Glauber dynamics of the Ising antiferromagnet in a field on the martini lattice

Every site of the martini lattice, a honeycomb with every second site replaced by a triangle (each triangle site has 2 triangle bonds and 1 linking bond; each lone site has 3 linking bonds) has a spin + or −. A configuration's weight has a factor 5/6 per triangle bond with equal spins, 1/3 per linking bond with equal spins and 2 per +. At rate 1 each site is redrawn given the rest. Bound the generator's least nonzero decay rate Δ, for all large periodic systems whose sides are multiples of 6 cells.

All bounds and ranges are rounded outwards (lower limits down, upper ones up). The percentage width comes from the printed bounds.

Dobrushin's bound. A one-site difference between two coupled copies heals at rate 1. It spreads to a neighbour no faster than its influence, the total variation by which it changes that neighbour's law. So Δ ≥ 1 − Σ influence. Throughout, outside neighbours are treated as independent, even if shared or adjacent, which only adds cases. A site's law, as one neighbour (the partner) changes, with one row for each value of its odds:
other neighbours | odds +:− without the partner | P(+) if the partner is +, − | influence (decimals rounded up)
triangle site, triangle bond:
triangle +, linking + | 5:9 | 25/79, 2/5 | 33/395
triangle +, linking − | 5:1 | 25/31, 6/7 | 11/217
triangle −, linking + | 4:5 | 2/5, 24/49 | 22/245
triangle −, linking − | 36:5 | 6/7, 216/241 | 66/1687
triangle site, linking bond:
triangle ++ | 25:18 | 25/79, 25/31 | 1200/2449
triangle +− | 2:1 | 2/5, 6/7 | 16/35
triangle −− | 72:25 | 24/49, 216/241 | 0.4065
lone site, linking bond:
linking ++ | 2:9 | 2/29, 2/5 | 48/145
linking +− | 2:1 | 2/5, 6/7 | 16/35
linking −− | 18:1 | 6/7, 54/55 | 48/385
With the largest influences rounded up, weighting triangle and lone sites 13:21 multiplies each term by the neighbour's weight over the site's, and 1 − max(2·22/245 + (21/13)·16/35, (13/7)·0.49) gives Δ ≥ 0.0819.

Pairs. Minus the generator is a sum H of projectors hₓ = 1 − (conditional average over site x), which commute unless adjacent, so H² ≥ H + Σ{h,h′} over bonds. Also {h,h′} ≥ −c(th + h′/t) for any t > 0, with c the two sites' maximal correlation given the rest. The largest distinct values:
bond | their odds without each other | joint weights | c²
triangle | 5:9, 5:9 | [[25,54], [54,81]] | 891²/(79·135·79·135) = 1089/156025
triangle | 5:9, 4:5 | [[100,150], [216,225]] | 9900²/(250·441·316·375) = 726/96775
triangle | 5:1, 4:5 | [[100,150], [24,25]] | 1100²/(250·49·124·175) = 242/53165
triangle | 4:5, 4:5 | [[16,24], [24,25]] | 176²/(40·49·40·49) = 484/60025
linking | 25:18, 2:9 | [[50,675], [108,162]] | 64800²/(725·270·158·837) = 0.162
linking | 25:18, 2:1 | [[50,75], [108,18]] | 7200²/(125·126·158·93) = 0.224
linking | 2:1, 2:1 | [[4,6], [6,1]] | 32²/(10·7·10·7) = 0.209
linking | 72:25, 2:1 | [[144,216], [150,25]] | 28800²/(360·175·294·241) = 0.186
So c ≤ 22/245 on triangle bonds and 0.4733 on linking bonds. Then weighting triangle and lone sites 9:14 multiplies each term by the neighbour's weight over the site's, and 1 − max(2·22/245 + (14/9)·0.4733, (27/14)·0.4733) gives Δ ≥ 0.0841.

The coefficient of h may depend on the other sites, which h leaves alone. An exact check shows {h,h′} + ah + a′h′ ≥ 0 with these a, listed by the site's odds without its partner, for partner +, −:
triangle site, triangle bond: 5:9 → 0.06, 0.1; 36:5 → 0.04, 0.08; 5:1 → 0.05, 0.09; 4:5 → 0.06, 0.12
lone site, linking bond: 2:9 → 0.27, 0.21; 2:1 → 0.31, 0.37; 18:1 → 0.07, 0.27
triangle site, linking bond: 25:18 → 0.69, 0.72; 2:1 → 0.65, 0.68; 72:25 → 0.58, 0.66
Over its bonds, a site's a add up, for example, to 0.1 + 0.06 + 0.65 = 0.81 amid triangle +−, linking + (triangle); 2·0.05 + 0.72 = 0.82 amid triangle ++, linking − (triangle); 0.04 + 0.09 + 0.68 = 0.81 amid triangle +−, linking − (triangle); 2·0.12 + 0.58 = 0.82 amid triangle −−, linking + (triangle); 3·0.27 = 0.81 amid linking +++ (lone); 0.21 + 2·0.31 = 0.83 amid linking ++− (lone); 2·0.37 + 0.07 = 0.81 amid linking +−− (lone). The largest possible sum is 0.83, so Δ ≥ 0.17.

Clusters. A semidefinite program shares the products in H² among the bonds and the connected sets of k sites, so that each set's Σb{h,h′} + Σah is ≥ 0 for every boundary. Then Δ ≥ 1 − Σa, summed over the sets that contain a site.
k | shapes | boundary cases | Δ ≥ (each a constant) | Δ ≥ (each a depends on the neighbours) | unknowns in the latter | seconds
2 | 2 | 19 | 0.0855 | 0.197 | 20 | 0.04
3 | 3 | 59 | 0.203 | 0.261 | 66 | 0.1
4 | 4 | 107 | 0.252 | 0.266 | 110 | 1
5 | 5 | 241 | 0.255 | 0.267 | 190 | 14
Without the positive products of non-neighbours, k = 5 gives 0.232.

Upper bound. Δ ≤ ⟨H²⟩/⟨H⟩ for any test function. Take Σεₓuₓ, with u = 1, −1 on +, − and ε having phases in multiples of π/3 whose differences have mean cosine −1/2 on triangle bonds and −1 on linking bonds (averaging over the pattern's symmetric images gives every such bond that mean), of size 1:2 on triangle and lone sites. With dₓ = hₓuₓ, the ratio is 1 + 2Σ_bonds Re(ε*ε′)⟨dd′⟩/Σ_sites |ε|²⟨d²⟩. Each average lies between its extremes over all boundary conditions of a surrounding patch:
patch | ⟨d²⟩ triangle | ⟨d²⟩ lone | ⟨dd′⟩ triangle | ⟨dd′⟩ linking | Δ ≤
6 sites (0.02 s) | 0.575 to 0.849 | 0.492 to 0.51 | 0.0299 to 0.0714 | 0.218 to 0.244 | 0.411
10 sites (0.04 s) | 0.65 to 0.74 | 0.497 to 0.505 | 0.0383 to 0.0495 | 0.222 to 0.241 | 0.345
14 sites (0.07 s) | 0.677 to 0.729 | 0.499 to 0.505 | 0.0399 to 0.0487 | 0.227 to 0.237 | 0.325
20 sites (1 s) | 0.688 to 0.724 | 0.5 to 0.504 | 0.043 to 0.0474 | 0.231 to 0.235 | 0.308
Per cell, the last is 1 + (−3·0.043 − 12·0.231)/(3·0.724 + 4·0.504). So 0.267 ≤ Δ ≤ 0.308, a width of 13% of the upper bound.